Local energies of the spin-½ XYZ J₁–J₂ chain with a field along z

Each site n ∈ ℤ has a spin Sₙ of length ½ (ħ = 1), and

H = Σₙ [−SˣₙSˣₙ₊₁ − 0.5 (SʸₙSʸₙ₊₁ + SˣₙSˣₙ₊₂ + Sᶻₙ) + 0.5 SᶻₙSᶻₙ₊₁ − 0.25 SʸₙSʸₙ₊₂ + 0.25 SᶻₙSᶻₙ₊₂].

Bound the ground-state energy per site, e, by Barta's inequality with Jastrow functions.

Bounds are rounded outwards (lower ones down, upper ones and ⟨H⟩ up), but a fraction's decimal after ≈ is rounded to the nearest. Gaps come from the printed bounds.

No off-diagonal element in the z basis is positive. The ground state is then nonnegative, so for any ψ > 0, e is an average of the local energy Hψ/ψ per site over configurations, and at least its minimum.

For ψ = 1 the local energy is −0.25 on the repeated pattern ↑, 0.25 on ↓, −0.5 on ↑↓, −7/12 on ↑↑↓ and −5/12 on ↑↓↓, and a search of all patterns finds nothing lower than −7/12 ≈ −0.5833.

For ψ = Πₙ u^(Sᶻₙ), lowering Sᶻₙ and lowering Sᶻₙ₊₁ multiplies ψ by u⁻²; lowering Sᶻₙ and raising Sᶻₙ₊₁, by 1; lowering Sᶻₙ and lowering Sᶻₙ₊₂, by u⁻²; lowering Sᶻₙ and raising Sᶻₙ₊₂, by 1.

pattern | local energy | at u = 5/3
↑ | −0.0625 − 0.1875u⁻² | −0.1300
↓ | 0.4375 − 0.1875u² | −0.0833
↑↓ | −0.4375 − 0.03125(u⁻² + u²) | −0.5356
↑↑↓ | −25/48 − 0.0625u⁻² | −0.5433
↑↓↓ | −17/48 − 0.0625u² | −0.5278

Each piece of the local energy depends on at most three consecutive spins, so a configuration is a path through overlapping words, and the lowest is a cycle. The table shows a few, including the lowest from a search of them all, the pattern ↑↑↓, so e ≥ −163/300 ≈ −0.5433. In units of 1/900, the pieces that depend on a word's last spin and on none later add up to −117 on ↑↑↑, −450 on ↑↑↓, −639 on ↑↓↑, −200 on ↑↓↓, −378 on ↓↑↑, −325 on ↓↑↓, −900 on ↓↓↑, −75 on ↓↓↓. With V equal to −111 on ↑↑, −150 on ↑↓, 0 on ↓↑, −411 on ↓↓, adding V(word without its first spin) − V(word without its last) brings each to −489 or more.

For ψ = Πₙ u^(Sᶻₙ) v^(2 SᶻₙSᶻₙ₊₁) w^(2 SᶻₙSᶻₙ₊₂), lowering Sᶻₙ and lowering Sᶻₙ₊₁ multiplies ψ by u⁻² v^(−2Sᶻₙ₋₁ − 2Sᶻₙ₊₂) w^(−2Sᶻₙ₋₂ − 2Sᶻₙ₋₁ − 2Sᶻₙ₊₂ − 2Sᶻₙ₊₃); lowering Sᶻₙ and raising Sᶻₙ₊₁, by v^(−2Sᶻₙ₋₁ + 2Sᶻₙ₊₂) w^(−2Sᶻₙ₋₂ + 2Sᶻₙ₋₁ − 2Sᶻₙ₊₂ + 2Sᶻₙ₊₃); lowering Sᶻₙ and lowering Sᶻₙ₊₂, by u⁻² v^(−2Sᶻₙ₋₁ − 4Sᶻₙ₊₁ − 2Sᶻₙ₊₃) w^(−2Sᶻₙ₋₂ − 2Sᶻₙ₊₄); lowering Sᶻₙ and raising Sᶻₙ₊₂, by v^(−2Sᶻₙ₋₁ + 2Sᶻₙ₊₃) w^(−2Sᶻₙ₋₂ + 2Sᶻₙ₊₄).

pattern | local energy | at u = 7/5, v = 13/16, w = 10/11
↑ | −0.0625 − 0.0625u⁻²v⁻⁴w⁻² − 0.125u⁻²v⁻²w⁻⁴ | −0.2925
↓ | 0.4375 − 0.0625u²v⁻⁴w⁻² − 0.125u²v⁻²w⁻⁴ | −0.4460
↑↓ | −0.0625 − 0.03125(u⁻²v⁴w⁻² + u²v⁴w⁻²) − 0.375v²w⁻⁴ | −0.4657
↑↑↓ | −7/48 − (1/48)u⁻²w² − (1/24)u⁻²v² − 0.25w² − 0.125v² | −0.4578
↑↑↑↓↓ | −0.1375 − 0.0625u⁻²w² − 0.225v⁻²w² − 0.025u²v²w⁴ | −0.4676
↑↑↓↑↓ | −0.2625 − 0.05u⁻²v² − 0.225v²w⁻² − 0.0125u²v⁴w² | −0.4679

With words of seven spins, the search finds no cycle below the pattern ↑↑↓↑↓, so e ≥ −0.4679.

A matrix-product state of bond dimension 32 gives e ≤ −0.4367. Each row below optimizes one factor for every product of z components of its type. The factors printed above were simplified, so a row of the same type can do better. A gap is the distance to −0.4367 as a fraction of |e| ≈ 0.4367.

products | factors | e ≥ | gap | some lowest patterns | ⟨H⟩ in ψ | time
one site | 1 | −0.542 | 24% | ↑↑↓, ↑↓↓ | −0.359 | 0.01 s
pairs, distance ≤ 1 | 2 | −0.534 | 22% | ↑↑↓, ↑↑↓↓ | −0.414 | 0.01 s
pairs, distance ≤ 2 | 3 | −0.4674 | 7.0% | ↓, ↑↓, ↑↑↑↓↓ | −0.43349 | 0.02 s
pairs, distance ≤ 3 | 4 | −0.464 | 6.3% | ↓, ↑↑↑↓↓, ↑↑↓↑↓ | −0.4311 | 0.03 s
pairs, distance ≤ 4 | 5 | −0.463 | 6.0% | ↓, ↑↑↓, ↑↑↑↓↓ | −0.4333 | 0.06 s
pairs, distance ≤ 5 | 6 | −0.462 | 5.8% | ↓, ↑↑↓, ↑↑↑↓↑↓ | −0.4338 | 0.2 s
pairs, distance ≤ 6 | 7 | −0.459 | 5.1% | ↑↑↓, ↑↑↑↓↑↓, ↑↑↑↑↓↓↓ | not computed | 0.9 s
degree ≤ 4, distance ≤ 4 | 15 | −0.448 | 2.6% | ↑, ↑↓↓↓↓↓, ↑↓↓↓↓↓↓ | −0.43623 | 0.2 s
degree ≤ 4, distance ≤ 5 | 26 | −0.4441 | 1.7% | ↑, ↑↑↓↑↓, ↑↓↓↓↓ | −0.43645 | 1 s

So local energies and that state give −0.4441 ≤ e ≤ −0.4367. The lower bound comes from the optimized factors of the row “degree ≤ 4, distance ≤ 5”, by a separate certificate that is not printed. For comparison, locally translation-invariant density matrices on seven spins give e ≥ −0.4416 (0.7 s), a gap of 0.0049, which is 1.5 times narrower than the 0.0074 of local energies. Altogether, with those density matrices, −0.4416 ≤ e ≤ −0.4367.